Temple's inequality by Wick ordering in two dimensions

(a) A particle in two dimensions has H = −∇² + V with V = x²y²/4 + y⁴/5 + x² + y² (ħ²/2m = 1). E₀ is its lowest energy. Enclose E₀ from the mean and variance of H in a Gaussian.
(b) As in (a), with V = x²y²/2 + y⁴/5 + x² + y².

Bounds are rounded outwards (lower ones down, upper ones up), and energy variances are rounded up. Gaps and percentages come from the rounded numbers as printed.

(a) The ground state is unchanged by every reversal of coordinates that keeps V; let E₁ be the next such level. With V₀ = x² + y²,
  V − V₀ = y⁴/5 + x²y²/4
V₀'s first such excited state is the one that grows as x² times its Gaussian, at 1 + 1 + 2 + 2 = 6, so E₁ ≥ 6 = ρ. If E₁ ≥ ρ, then (H − E₀)(H − ρ) ≥ 0, so a state of mean energy η < ρ and variance σ² gives Temple's bounds η − σ²/(ρ − η) ≤ E₀ ≤ η.

If a Gaussian φ² gives x the variance α, the Wick powers :x²: = x² − α, :x³: = x³ − 3αx and :x⁴: = x⁴ − 6αx² + 3α² are orthogonal, with ⟨(:xⁿ:)²⟩ = n!αⁿ. Mixed powers are their products. In them, the constant term of Hφ/φ is η and the rest gives σ².

Take φ = e^(−x²/2 − 3y²/4), with variances (1/2, 1/3). Then
  Hφ/φ = x²y²/4 + y⁴/5 − 5y²/4 + 5/2
    = (1/4):x²y²: + (1/5):y⁴: + (1/12):x²: − (29/40):y²: + 263/120
  σ² = (1/4)²(1/9) + (1/5)²(8/27) + (1/12)²(1/2) + (29/40)²(2/9) ≤ 0.14
with 83% of that from :y²:. So η = 263/120 and E₀ ≥ 263/120 − 0.14/(6 − 263/120) = 23635/10968 > 2.1549.

Take φ = e^(−13x²/24 − 5y²/8), with variances (6/13, 2/5). Then
  Hφ/φ = x²y²/4 + y⁴/5 − 25x²/144 − 9y²/16 + 7/3
    = (1/4):x²y²: + (1/5):y⁴: − (53/720):x²: + (171/5200):y²: + 21161/9750
  σ² = (1/4)²(576/4225) + (1/5)²(384/625) + (53/720)²(72/169) + (171/5200)²(8/25) ≤ 0.0358
with 69% of that from :y⁴:. So η = 21161/9750 and E₀ ≥ 21161/9750 − 0.0358/(6 − 21161/9750) > 2.1610.

So 2.1610 ≤ E₀ ≤ 2.1704, a gap of 0.43% of the zero-point energy. Numerically (uncertified) E₀ ≈ 2.16690. On the same scale the lower bounds 2.1549 and 2.1610 miss it by 0.55% and 0.27%, and the upper bounds 2.1917 and 2.1704 by 1.1% and 0.16%.

(b) With V₀ = x² + y²,
  V − V₀ = y⁴/5 + x²y²/2
V₀'s first such excited state is the one that grows as x² times its Gaussian, at 1 + 1 + 2 + 2 = 6, so E₁ ≥ 6 = ρ.

Take φ = e^(−x²/2 − 3y²/4), with variances (1/2, 1/3). Then
  Hφ/φ = x²y²/2 + y⁴/5 − 5y²/4 + 5/2
    = (1/2):x²y²: + (1/5):y⁴: + (1/6):x²: − (3/5):y²: + 67/30
  σ² = (1/2)²(1/9) + (1/5)²(8/27) + (1/6)²(1/2) + (3/5)²(2/9) ≤ 0.134
with 60% of that from :y²:. So η = 67/30 and E₀ ≥ 67/30 − 0.134/(6 − 67/30) = 18626/8475 > 2.1977.

Take φ = e^(−7x²/12 − 2y²/3), with variances (3/7, 3/8). Then
  Hφ/φ = x²y²/2 + y⁴/5 − 13x²/36 − 7y²/9 + 5/2
    = (1/2):x²y²: + (1/5):y⁴: − (25/144):x²: − (143/1260):y²: + 4969/2240
  σ² = (1/2)²(81/784) + (1/5)²(243/512) + (25/144)²(18/49) + (143/1260)²(9/32) ≤ 0.0596
with 43% of that from :x²y²:. So η = 4969/2240 and E₀ ≥ 4969/2240 − 0.0596/(6 − 4969/2240) > 2.2025.

So 2.2025 ≤ E₀ ≤ 2.2184, a gap of 0.72% of the zero-point energy. Numerically (uncertified) E₀ ≈ 2.21083. On the same scale the lower bounds 2.1977 and 2.2025 miss it by 0.59% and 0.38%, and the upper bounds 2.2334 and 2.2184 by 1.0% and 0.34%.